N-representability conditions along a potential curve: starting from two C–C π bonds and one C–H σ bond of cis-hex-3-ene-1,5-diyne with its C6–H10 bond stretched to 1.20 Å

We compare three geometries.
A. cis-hex-3-ene-1,5-diyne (C₆H₄, SMILES C#C/C=C\C#C, with its heavy atoms numbered from the left), with its C6–H10 bond stretched from 1.05 to 1.20 Å. Bond lengths in Å: C3–C4 1.34.
B. cis-hex-3-ene-1,5-diyne, with its C6–H10 bond stretched from 1.05 to 1.75 Å. Bond lengths in Å: C3–C4 1.34; C5–C6 1.20.
C. cis-hex-3-ene-1,5-diyne, with its C6–H10 bond stretched from 1.05 to 2.55 Å. Bond lengths in Å: C3–C4 1.34; C5–C6 1.20.

We keep 6 electrons in 6 atom-centred combinations of RHF/6-31G orbitals, and freeze the other 34. They are 1 = sp(C6→H10), 2 = s(H10), 3 = p(C3), 4 = p(C4), 5 = p(C5), 6 = p(C6).

H = Σ h_pq E_pq + ½ Σ (pq|rs)(E_pq E_rs − δ_qr E_ps), where E_pq = a_p†a_q + b_p†b_q, and a and b annihilate up and down electrons. Our bounds are for this finite model, defined by these rounded integrals, with h_pq = h_qp, (pq|rs) = (qp|rs) = (rs|pq) and all others zero. Repulsion integrals under 2 were replaced by their mean field. All energies are in millihartree. H leaves out the nuclear repulsion and the frozen electrons' energy, which change with the geometry, so only the gaps can be compared between geometries. Each integral is given at A/B/C.
h11 = −2211/−2079/−1948, h22 = −1654/−1495/−1282, h33 = −1291/−1282/−1272, h44 = −1499/−1482/−1464, h55 = −1742/−1706/−1672, h66 = −1974/−1869/−1789, h12 = −347/−134/−30, h34 = −151/−151/−151, h35 = 8/9/9, h36 = −5/−4/−4, h45 = −123/−125/−126, h46 = 11/12/15, h56 = −150/−157/−161
(11|11) = 808/716/658, (11|22) = 478/365/261, (11|33) = 134/131/130, (11|44) = 173/170/167, (11|55) = 312/301/294, (11|66) = 619/581/556, (22|22) = 807/706/641, (22|33) = 108/100/89, (22|44) = 132/119/104, (22|55) = 204/175/144, (22|66) = 361/283/210, (33|33) = 608/607/607, (33|44) = 330/330/330, (33|55) = 205/205/205, (33|66) = 143/144/144, (44|44) = 614/615/615, (44|55) = 322/322/322, (44|66) = 189/190/190, (55|55) = 653/653/653, (55|66) = 354/354/355, (66|66) = 625/629/631
(12|12) = 11/8/5, (15|15) = 3/4/4, (16|16) = 82/75/71, (26|26) = 4/2/0, (34|34) = 6/6/6, (45|45) = 4/4/4, (56|56) = 6/6/6
(11|12) = −8/−13/−12, (11|36) = 3/3/2, (11|45) = −5/−5/−5, (11|46) = 7/6/6, (11|56) = −21/−19/−17, (22|12) = 3/−12/−16, (22|45) = −2/0/0, (22|46) = 3/2/0, (22|56) = −9/−6/−3, (33|34) = −12/−12/−12, (33|35) = 3/3/3, (33|36) = 4/4/3, (33|45) = −3/−3/−3, (33|56) = −2/−2/−2, (44|12) = 0/−2/−2, (44|34) = −13/−13/−13, (44|35) = 2/2/2, (44|45) = −6/−6/−6, (44|46) = 6/6/6, (44|56) = −7/−7/−6, (55|12) = −5/−6/−7, (55|34) = −4/−4/−5, (55|35) = 3/3/3, (55|45) = −7/−6/−6, (55|56) = −11/−11/−10, (66|12) = −13/−15/−14, (66|36) = 3/3/3, (66|45) = −6/−6/−6, (66|46) = 6/6/6, (66|56) = −10/−9/−9
(14|16) = 2/2/2, (15|16) = −11/−10/−9, (16|26) = 2/0/0

We want one set of conditions that bounds the energy E of the lowest singlet well at all three geometries. Which are needed where? The variational 2-RDM (two-electron reduced density matrix) lower bound, or bootstrap, is a semidefinite program. Its unknowns are the one- and two-body moments (expectation values), and it minimizes ⟨H⟩ under conditions that the true state meets. The moments that it finds, the minimizer, need not be those of any state. They can be taken real, and averaged over spin rotations and the changes of orbitals' signs that leave H unchanged. We start with the sum rules ⟨N⟩ = 6, ⟨E_pq N⟩ = 6⟨E_pq⟩ and ⟨S²⟩ = 0, and with ⟨O†O⟩ ≥ 0 for every O that removes two electrons (the P condition), adds two (Q) or moves one (G). At each step we try further conditions, going on to larger ones, up to a limit, if none gains much. We shortlist them by their results, and from that list keep the cheapest that lowers the largest gap at least nine tenths as much as the best.

For orbital 1, say, n1 = E11, q1 = n1 − 1, S1 is its spin, and s1 projects on single occupation. Numbers are computed in floating point unless they are called proved. Proved bounds are rounded outwards. Unproved energies and gains can be off by 1 in their last digit, as we round them so that they add up. Working uses the printed numbers, an expectation value given without working uses the unrounded moments, and a 0 may be a small number rounded.

The upper bounds come from trial states. Their main configurations are given as the number of electrons in each orbital, with their weights rounded down.
At A, the lowest singlet eigenvector is at −7478.046, with 111111 25.2%, 201111 12.2%, 111102 6.1%, 111120 5.9%, 110211 5.5%, 112011 5.4%.
At B, the lowest singlet eigenvector is at −6928.265, with 111111 30.0%, 201111 9.2%, 111102 7.1%, 111120 7.0%, 110211 6.6%, 112011 6.5%.
At C, the lowest singlet eigenvector is at −6538.263, with 111111 39.0%, 111102 9.2%, 112011 8.6%, 110211 8.5%, 111120 8.4%, 201111 3.2%.

Step 1. P, Q and G leave gaps of 4.375, 5.807 and 7.796.

We look at A. We show a few of the moments, rounded, in units of 10⁻⁴. We mostly pick ones that differ a lot from the trial state's, or that a test below depends on.
moment | meaning | trial state | minimizer
S1·S2 | spin correlation of sp(C6→H10) and s(H10) | −4380 | −4434
S1·S6 | spin correlation of sp(C6→H10) and p(C6) | 229 | 303
S2·S6 | spin correlation of s(H10) and p(C6) | −248 | −311
S4·S5 | spin correlation of p(C4) and p(C5) | −622 | −772
S4·S6 | spin correlation of p(C4) and p(C6) | 342 | 436
E54 | an electron from p(C4) to p(C5) | 3052 | 3142
E51E61 | electrons from sp(C6→H10) to p(C5) and from sp(C6→H10) to p(C6) | 78 | 317
Against the trial state, the minimizer changes the terms of H that move no electrons by −7.04. Among the others, it saves most on moving an electron from p(C4) to p(C5) (−2.65).

To find the numbered tests, we scan thousands of simple inequalities at the minimizer, and pick a few that it breaks, favouring short ones with a large estimated gain.

(1) An odd number of electrons in sp(C6→H10), s(H10) and p(C6) leaves a net spin. With Y = q1 + q2 + q6 and T = S1 + S2 + S6, Y + 2Tz is odd, so its square is at least 1, and averaging over rotations gives 3Y² + 4T² ≥ 3.
⟨Y²⟩ = ⟨3 − s1 − s2 − s6 + 2 q1q2 + 2 q1q6 + 2 q2q6⟩ = 30000 − 5914 − 5919 − 6724 + 2(−4082) + 2(−279) + 2(272) = 3265
⟨T²⟩ = ⟨¾ s1 + ¾ s2 + ¾ s6 + 2 S1·S2 + 2 S1·S6 + 2 S2·S6⟩ = ¾(5914) + ¾(5919) + ¾(6724) + 2(−4434) + 2(303) + 2(−311) ≈ 5034
⟨3Y² + 4T² − 3⟩ = 3(3265) + 4(5034) − 30000 = −69, which is impossible. The trial state gives 0.2.

We look at B.
moment | meaning | trial state | minimizer
q2q6 | excess electrons in s(H10) times excess electrons in p(C6) | 291 | 368
S1·S6 | spin correlation of sp(C6→H10) and p(C6) | 425 | 514
S4·S5 | spin correlation of p(C4) and p(C5) | −628 | −821
S4·S6 | spin correlation of p(C4) and p(C6) | 339 | 463
E54 | an electron from p(C4) to p(C5) | 3071 | 3187
Against the trial state, the minimizer changes the terms of H that move no electrons by −9.31. Among the others, it saves most on moving an electron from p(C4) to p(C5) (−3.42).

Erdahl's T2 condition is ⟨O†O + OO†⟩ ≥ 0 for any sum O of products of a creator followed by two annihilators. The three-body terms cancel.
(2) This tests the amplitude for moving two electrons from sp(C6→H10) and p(C5) to s(H10) and p(C6) with the T2 operators u = E61a2, v = E52a2 and w = E62a1, writing (u,v) for ⟨u†v + vu†⟩.
(u,u) = ⟨½ + ½ q1q2 − ½ q1q6 − ½ q2q6 − 2 S1·S6⟩ = 2480
(v,v) = ⟨½ − ½ s2 − ½ q2q5⟩ = 1621
(w,w) = ⟨½ + ½ q1q2 − ½ q1q6 − ½ q2q6 − 2 S2·S6⟩ = 4562
(u,v) = ⟨½ E61E25⟩ = −1944
(u,w) = ⟨−¼ − ¼ q1q2 + ¼ q1q6 + ¼ q2q6 − S1·S2 + S1·S6 + S2·S6⟩ = 3452
(v,w) = ⟨−½ E21E65 − ½ E61E25⟩ = −2373
For O = 2u + v − w, (O,O) = 4(2480) + 1621 + 4562 + 4(−1944) − 4(3452) − 2(−2373) = −735, which is impossible. The trial state gives 278. Mixing in 735/1013 ≈ 73% of the trial state would repair it, so alone it can close at most that much of the gap.

We look at C.
moment | meaning | trial state | minimizer
q1 | excess electrons in sp(C6→H10) | 481 | 773
q6 | excess electrons in p(C6) | 127 | −154
S1·S6 | spin correlation of sp(C6→H10) and p(C6) | 775 | 953
S4·S5 | spin correlation of p(C4) and p(C5) | −646 | −917
E54 | an electron from p(C4) to p(C5) | 3070 | 3268
Against the trial state, the minimizer changes the terms of H that move no electrons by −15.46. Among the others, it saves most on moving an electron from p(C4) to p(C5) (−5.82).

(3) This tests the amplitude for moving two electrons from sp(C6→H10) and p(C5) to s(H10) and p(C6) with the T2 operators u = E52a2, v = E61a2 and w = E32a2.
(u,u) = ⟨½ − ½ s2 − ½ q2q5⟩ = 604
(v,v) = ⟨½ + ½ q1q2 − ½ q1q6 − ½ q2q6 − 2 S1·S6⟩ = 2605
(w,w) = ⟨½ − ½ s2 − ½ q2q3⟩ = 586
(u,v) = ⟨½ E61E25⟩ = −1294
(u,w) = ⟨−½ E53q2⟩ = −58
(v,w) = ⟨½ E61E23⟩ = 406
For O = 4u + 2v − w, (O,O) = 16(604) + 4(2605) + 586 + 16(−1294) − 8(−58) − 4(406) = −1194, which is impossible. The trial state gives 796.

(4) X = q1 + q2, the electrons in sp(C6→H10) and s(H10) less 2, takes integer values, so X² ≥ X.
⟨X⟩ = ⟨q1 + q2⟩ = 773 + (−440) = 333
⟨X²⟩ = ⟨2 − s1 − s2 + 2 q1q2⟩ = 20000 − 8699 − 8928 + 2(−1121) = 131
⟨½X(X − 1)⟩ = ½(131) − ½(333) = −101, which is impossible. The trial state gives 3.4.

T1 is like T2, but for products of three annihilators. Braces limit O to some orbitals. Three sets in braces give the orbitals for each of O's three factors. Doublet or quartet limits O to that spin. We can ask that a few orbitals have a positive reduced density matrix, with only the electron numbers and spins that the other orbitals can complete. Its higher moments are new unknowns, shared with any other condition on those orbitals.
A condition's cost is its number of Lagrange multipliers: one for an equation or inequality, and r(r + 1)/2 for each spin block with r rows, which makes 2034 for P, Q and G. Its gain is the rise in the bound when we add it and solve again.
To search for good orbitals for a type of condition, we estimate the gains of many choices at one geometry, solve with up to three of the most promising, and list the best at that geometry. Other candidates may just take the orbitals of a numbered test. In all we solve with 19 conditions, and list 12.
condition | cost | gain at A | gain at B | gain at C | largest gap
(2) alone | 1 | 0.076 | 0.410 | 0.000 | 7.796
(3) with any coefficients | 6 | 0.000 | 0.002 | 0.262 | 7.534
(4) for every choice of orbitals | 15 | 0.000 | 0.002 | 0.649 | 7.147
(1) for every choice of orbitals | 20 | 0.077 | 0.025 | 0.000 | 7.796
T2 on {5,6}†{2}{1,2} | 24 | 0.462 | 0.622 | 0.457 | 7.339
T1 on {1,2,6} | 37 | 1.064 | 0.853 | 1.293 | 6.503
T2 on {3,5,6}†{2}{1,2} | 51 | 0.681 | 0.908 | 1.152 | 6.644
T1 on {1}{2,5}{1,2,5,6} | 61 | 1.256 | 1.494 | 1.939 | 5.857
quartet T2 on {1,2,5,6}†{1,6}{2,6} | 78 | 0.834 | 0.932 | 1.425 | 6.371
density matrices of {1,2,6} and {3,4,5} | 210 | 2.763 | 2.813 | 3.641 | 4.155
T1 on {1,2,5,6} | 220 | 1.710 | 1.973 | 2.616 | 5.180
T2 on {1,3,5,6}†{2}{1,2,6} | 246 | 1.122 | 1.124 | 1.461 | 6.335
We keep the density matrices of {1,2,6} and {3,4,5}, and the gaps become 1.612, 2.994 and 4.155.

Step 2. The largest gap is at C.
moment | meaning | trial state | minimizer
S1·S3 | spin correlation of sp(C6→H10) and p(C3) | −284 | −624
S1·S6 | spin correlation of sp(C6→H10) and p(C6) | 775 | 854
S2·S3 | spin correlation of s(H10) and p(C3) | 236 | 464
E54 | an electron from p(C4) to p(C5) | 3070 | 3217
E61E25 | electrons from sp(C6→H10) to p(C6) and from p(C5) to s(H10) | −2442 | −2576

(5) This tests the amplitude for moving two electrons from sp(C6→H10) and p(C5) to s(H10) and p(C6) with the T2 operators u = E52a2, v = E61a2 and w = E62a2.
(u,u) = ⟨½ − ½ s2 − ½ q2q5⟩ = 579
(v,v) = ⟨½ + ½ q1q2 − ½ q1q6 − ½ q2q6 − 2 S1·S6⟩ = 2767
(w,w) = ⟨½ − ½ s2 − ½ q2q6⟩ = 457
(u,v) = ⟨½ E61E25⟩ = −1288
(u,w) = ⟨−½ E65q2⟩ = 256
(v,w) = ⟨½ E21n2 + ½ E61E26⟩ = −283
For O = 7u + 3v − 2w, (O,O) = 49(579) + 9(2767) + 4(457) + 42(−1288) − 28(256) − 12(−283) = −2766, which is impossible. The trial state gives 3037. So alone it can close at most 2766/5803 ≈ 48% of the gap.

T2′ extends T2 by letting each of its two squares add its own single annihilators, on any of the same orbitals, to O.
We solve with 24 conditions, and list 11.
condition | cost | gain at A | gain at B | gain at C | largest gap
(5) alone | 1 | 0.000 | 0.000 | 0.104 | 4.051
(5) with any coefficients | 6 | 0.000 | 0.000 | 0.109 | 4.046
T1 on {1,5,6} | 37 | 0.000 | 0.000 | 0.021 | 4.134
T1 on {1}{1,2}{4,5,6} | 51 | 0.452 | 0.806 | 0.535 | 3.620
T2 on {3,4,5,6}†{2}{1,2} | 88 | 0.468 | 0.654 | 0.352 | 3.803
quartet T1 | 210 | 0.328 | 0.468 | 0.560 | 3.595
T1 on {1}{1,4,5,6}{2,4,5,6} | 211 | 0.452 | 0.851 | 0.851 | 3.304
T1 on {3,4,5,6} | 220 | 0.859 | 1.189 | 1.412 | 2.743
T2′ on {4,5,6}†{1}{4,5,6} | 396 | 0.021 | 0.181 | 0.590 | 3.565
T1 on {1,6}{1,2,4,5}{1,4,5,6} | 510 | 0.611 | 1.096 | 1.192 | 2.963
T2′ on {1,5,6} | 606 | 0.000 | 0.000 | 0.019 | 4.136
We keep T1 on {3,4,5,6}, and the gaps become 0.753, 1.805 and 2.743.

Step 3. The largest gap is at C.
moment | meaning | trial state | minimizer
S1·S4 | spin correlation of sp(C6→H10) and p(C4) | 147 | 35
S2·S4 | spin correlation of s(H10) and p(C4) | −133 | −32
E54 | an electron from p(C4) to p(C5) | 3070 | 3152
E21E54 | electrons from sp(C6→H10) to s(H10) and from p(C4) to p(C5) | 1916 | 2974
E61E25 | electrons from sp(C6→H10) to p(C6) and from p(C5) to s(H10) | −2442 | −2592

(6) This tests the amplitude for moving two electrons from sp(C6→H10) and p(C5) to s(H10) and p(C6) with the T2 operators u = E61a1, v = E42a2 and w = E52a1.
(u,u) = ⟨½ − ½ s1 − ½ q1q6⟩ = 5000 − ½(8846) − ½(−227) = 690.5
(v,v) = ⟨½ − ½ s2 − ½ q2q4⟩ = 5000 − ½(8902) − ½(−33) = 565.5
(w,w) = ⟨½ + ½ q1q2 − ½ q1q5 − ½ q2q5 − 2 S2·S5⟩ = 5000 + ½(−1085) − ½(45) − ½(−56) − 2(560) = 3343
(u,v) = 0
(u,w) = ⟨½ E61E25⟩ = ½(−2592) = −1296
(v,w) = ⟨−½ E21E54 − ½ E51E24⟩ = −½(2974) − ½(−1256) = −859
For O = 9u + 7v + 5w, (O,O) = 81(690.5) + 49(565.5) + 25(3343) + 126(0) + 90(−1296) + 70(−859) = −9555, which is impossible. The trial state gives 8541.

We solve with 18 conditions, and list 8.
condition | cost | gain at A | gain at B | gain at C | largest gap
(6) with any coefficients | 6 | 0.000 | 0.014 | 0.036 | 2.707
quartet T1 | 210 | 0.017 | 0.062 | 0.086 | 2.657
T1 on {1,4,5,6} | 220 | 0.001 | 0.067 | 0.325 | 2.418
T2 on {4,5,6}†{1}{1,2,4,5,6} | 456 | 0.044 | 0.160 | 0.342 | 2.401
quartet T2 on {1,2,3,5,6}†{1,5,6}{2,5,6} | 465 | 0.064 | 0.204 | 0.407 | 2.336
quartet T2 on {1,2,5,6}†{3,5,6}{2,4,5,6} | 666 | 0.039 | 0.220 | 0.196 | 2.547
T1 on {1,2,4,5,6} | 875 | 0.200 | 0.441 | 0.948 | 1.795
T2 on {3,5,6}†{1,2}{3,4,5,6} | 1476 | 0.041 | 0.266 | 0.573 | 2.170
We keep T1 on {1,2,4,5,6}, and the gaps become 0.553, 1.364 and 1.795.

Step 4. The largest gap is at C.
moment | meaning | trial state | minimizer
q6 | excess electrons in p(C6) | 127 | 89
S1·S3 | spin correlation of sp(C6→H10) and p(C3) | −284 | −324
S4·S5 | spin correlation of p(C4) and p(C5) | −646 | −711
E21 | an electron from sp(C6→H10) to s(H10) | 5896 | 5919
E54 | an electron from p(C4) to p(C5) | 3070 | 3150

We solve with 16 conditions, and list 8.
condition | cost | gain at A | gain at B | gain at C | largest gap
quartet T1 | 210 | 0.005 | 0.010 | 0.015 | 1.780
T1 on {1,2}{4,6}{3,5,6} | 308 | 0.009 | 0.062 | 0.067 | 1.728
density matrices of {1,2,3}, {1,2,4}, {1,2,5} and {1,3,4} | 420 | 0.004 | 0.007 | 0.000 | 1.795
quartet T2 on {1,3,4,5,6}†{1,3,6}{2,3,6} | 465 | 0.007 | 0.028 | 0.015 | 1.780
T1 on {1,2,3,5,6} | 875 | 0.011 | 0.063 | 0.034 | 1.761
T2′ on {2,3,4,5,6}†{1,2}{2,3,4} | 2603 | 0.016 | 0.035 | 0.026 | 1.769
all of T1 | 2695 | 0.176 | 0.376 | 0.502 | 1.293
T2 on {1,2,3,5,6}†{1,2,3}{1,2,3,6} | 3315 | 0.026 | 0.055 | 0.068 | 1.727
We keep all of T1, and the gaps become 0.377, 0.988 and 1.293.

Step 5. The largest gap is at C.
moment | meaning | trial state | minimizer
S1·S4 | spin correlation of sp(C6→H10) and p(C4) | 147 | 85
S2·S3 | spin correlation of s(H10) and p(C3) | 236 | 153
S2·S4 | spin correlation of s(H10) and p(C4) | −133 | −58
E21 | an electron from sp(C6→H10) to s(H10) | 5896 | 5911
E54 | an electron from p(C4) to p(C5) | 3070 | 3120

condition | cost | gain at A | gain at B | gain at C | largest gap
quartet T1 | 210 | 0.000 | 0.000 | 0.000 | 1.293
T2 on {2,3,4,5,6} | 9150 | 0.060 | 0.193 | 0.244 | 1.049
We keep T2 on {2,3,4,5,6}, and the gaps become 0.317, 0.795 and 1.049.

Step 6. The largest gap is at C.
moment | meaning | trial state | minimizer
S3·S5 | spin correlation of p(C3) and p(C5) | 357 | 382
S4·S5 | spin correlation of p(C4) and p(C5) | −646 | −694
S4·S6 | spin correlation of p(C4) and p(C6) | 346 | 370
E21 | an electron from sp(C6→H10) to s(H10) | 5896 | 5911
E54 | an electron from p(C4) to p(C5) | 3070 | 3113

condition | cost | gain at A | gain at B | gain at C | largest gap
quartet T1 | 210 | 0.000 | 0.000 | 0.000 | 1.049
density matrices of {1,4,5,6} and {2,4,5,6} | 1720 | 0.179 | 0.346 | 0.417 | 0.632
T2 on {1,2,3,4,5,6}†{1,2}{2,5,6} | 2676 | 0.002 | 0.002 | 0.045 | 1.004
quartet T2 on {1,2,4,5,6}†{1,3,4,5,6}{2,3,4,5,6} | 2850 | 0.048 | 0.144 | 0.069 | 0.980
We keep the density matrices of {1,4,5,6} and {2,4,5,6}, and the gaps become 0.138, 0.449 and 0.632.

The non-parallelity error, the largest gap less the smallest, has gone from 3.421 to 0.494. For comparison, P, Q and G would leave 0.459, 1.121 and 1.520 with all of T1 at a cost of 2695, or 0.043, 0.155 and 0.213 with all of T2′ at a cost of 30201.

For the conditions that we kept, the Lagrange multipliers write H as a constant plus terms with nonnegative expectation values (a sum-of-squares certificate, too long to print). Rounding them and the trial states, checking in exact arithmetic and rounding the result outwards proves −7478.185 ≤ E(A) ≤ −7478.046, −6928.715 ≤ E(B) ≤ −6928.265 and −6538.895 ≤ E(C) ≤ −6538.262.
Evaluating the certificate in the trial state shows where the remaining gap at C is, rounded so as to add up: 0.003 in P, 0.005 in Q, 0.195 in G, 0.064 in the density matrices of {1,2,6} and {3,4,5}, 0.230 in all of T1, 0.085 in T2 on {2,3,4,5,6} and 0.050 in the density matrices of {1,4,5,6} and {2,4,5,6}. The other conditions have under 0.001 each.